He⁺ in a spherical cavity with a harmonic potential: Temple and Lehmann bounds

In atomic units, H = −½∇² − 2/r + 0.0002r² acts in the 3D continuum region r < 8, with ψ = 0 at r = 8. Enclose E, the lowest level with ℓ = 3. Levels are counted within that sector.

Bounds, including intermediate ones, are rounded outwards (lower ones down, upper ones up). Gaps and percentages come from the printed numbers.

If E < ρ ≤ E₂, the second level, then (H − E)(H − ρ) ≥ 0. That gives Temple's E ≥ ⟨H⟩ − variance/(ρ − ⟨H⟩) whenever ⟨H⟩ < ρ. The term 0.0002r² is at least 0. Removing the wall at r = 8 lowers every level, to the Coulomb level n = 3 + 2 = 5, so E₂ ≥ −2²/(2·5²) = −0.08000. A share 0.38 of the kinetic energy holds −2/r above its level n = 4, −0.125/0.38. The other 0.62 sees the empty cavity, whose second level exceeds 0.8477, so E₂ ≥ 0.62·0.8477 − 0.125/0.38 ≥ 0.1966. The tangent 2/r ≤ (115/32)/r² + 32/115 turns the empty cavity's Bessel order 7/2 into 9/4. That function's second positive zero exceeds 8.757, so E₂ ≥ 8.757²/128 − 32/115 ≥ 0.3208. Rounding down, take ρ = 0.32.

Put r = 8x and write the radial function as r³ f(x). On 0 < x < 1,
  Hf = [−625x f″ − 5000f′ − (20000 − 1024x³)f]/(80000x).
The measure is x⁸ dx, and f needs f(1) = 0. The first three basis functions are
  f₁ = 1 − x,  Hf₁ = −(3/16)/x + 1/4 + (8/625)x² − (8/625)x³
  f₂ = x − x²,  Hf₂ = −(1/16)/x − 7/64 + (1/4)x + (8/625)x³ − (8/625)x⁴
  f₃ = x² − x³,  Hf₃ = −9/64 − (1/64)x + (1/4)x² + (8/625)x⁴ − (8/625)x⁵
i, j | ⟨fᵢ, fⱼ⟩ | ⟨fᵢ, Hfⱼ⟩ | ⟨Hfᵢ, Hfⱼ⟩
1, 1 | 1/495 | 19411/102960000 | ≈2.52984387e-4
1, 2 | 1/660 | 12079/60060000 | ≈2.92993486e-4
2, 2 | 1/858 | 773167/3603600000 | ≈3.42251337e-4
1, 3 | 1/858 | 19897/100100000 | ≈3.23804571e-4
2, 3 | 1/1092 | 170893/800800000 | ≈3.81407055e-4
3, 3 | 1/1365 | 91211/425425000 | ≈4.28556584e-4

Alone, f₁ has ⟨H⟩ = 19411/208000 ≈ 0.0933 and variance 0.11652. Subtracting 0.11652/0.2267 ≈ 0.514 gives E ≥ −0.421.
The 2×2 secular equation ε² − 0.742951ε + 3.92395e-5 ≈ 0 has roots 0.000052820 and 0.74290 (rounded up), so E ≤ 0.000052820. Lehmann's vector, which maximizes the Temple bound, is near
  f = 5f₁ − 4f₂ = 5 − 9x + 4x²,
  Hf = −(11/16)/x + 27/16 − x + (8/125)x² − (72/625)x³ + (32/625)x⁴,
with ⟨H⟩ ≈ 0.0119 and variance 0.009323. Subtracting 0.009323/0.3081 ≈ 0.0303 gives E ≥ −0.0184.
The 3×3 secular equation ε³ − 2.22019ε² + 0.706925ε + 0.00785752 ≈ 0 has roots −0.010750, 0.39898 and 1.8320 (rounded up), so E ≤ −0.010750. Lehmann's vector is near
  f = 12f₁ − 18f₂ + 7f₃ = 12 − 30x + 25x² − 7x³,
  Hf = −(9/8)/x + 255/64 − (295/64)x + (4759/2500)x² − (48/125)x³ + (8/25)x⁴ − (56/625)x⁵,
with ⟨H⟩ ≈ −0.006470 and variance 0.001960. Subtracting 0.001960/0.3265 ≈ 0.006003 gives E ≥ −0.01248.

More polynomials close the gap, which is given relative to Δ = E₂ − E ≈ 0.383:
functions | Ritz upper | Temple with Ritz's vector | Lehmann lower | gap/Δ | seconds
1 | 0.10 | −0.43 | −0.43 | 1.4 | 0.001
2 | 0.001 | −0.068 | −0.017 | 0.047 | 0.002
3 | −0.0107 | −0.0199 | −0.0125 | 0.0047 | 0.003
4 | −0.01151 | −0.01203 | −0.01168 | 4.4e-4 | 0.005
6 | −0.011537569 | −0.011537778 | −0.011537644 | 2.0e-7 | 0.008
8 | −0.0115375736166 | −0.0115375736418 | −0.0115375736254 | 2.3e-11 | 0.01

The lower bound that each floor gives, with three functions (the last is min Hψ/ψ for a polynomial with one node):
floor | ρ | Lehmann
free atom | −0.08 | no bound
shared kinetic energy | 0.1966 | −0.01462
inverse-square tangent | 0.3208 | −0.01240
local energy | 0.371 | −0.01159
At ρ = 0.32, raising the lower bound from −0.0125 to −0.0115375736254 closes 53% of the 3-function gap.

Local-energy bounds on the lowest level at four values of ℓ:
ℓ | lower | upper
0 | −1.99986 | −1.99985
1 | −0.49810 | −0.49809
2 | −0.19290 | −0.19289
3 | −0.01154 | −0.01153
So E lies above the lowest levels of ℓ = 0, 1 and 2.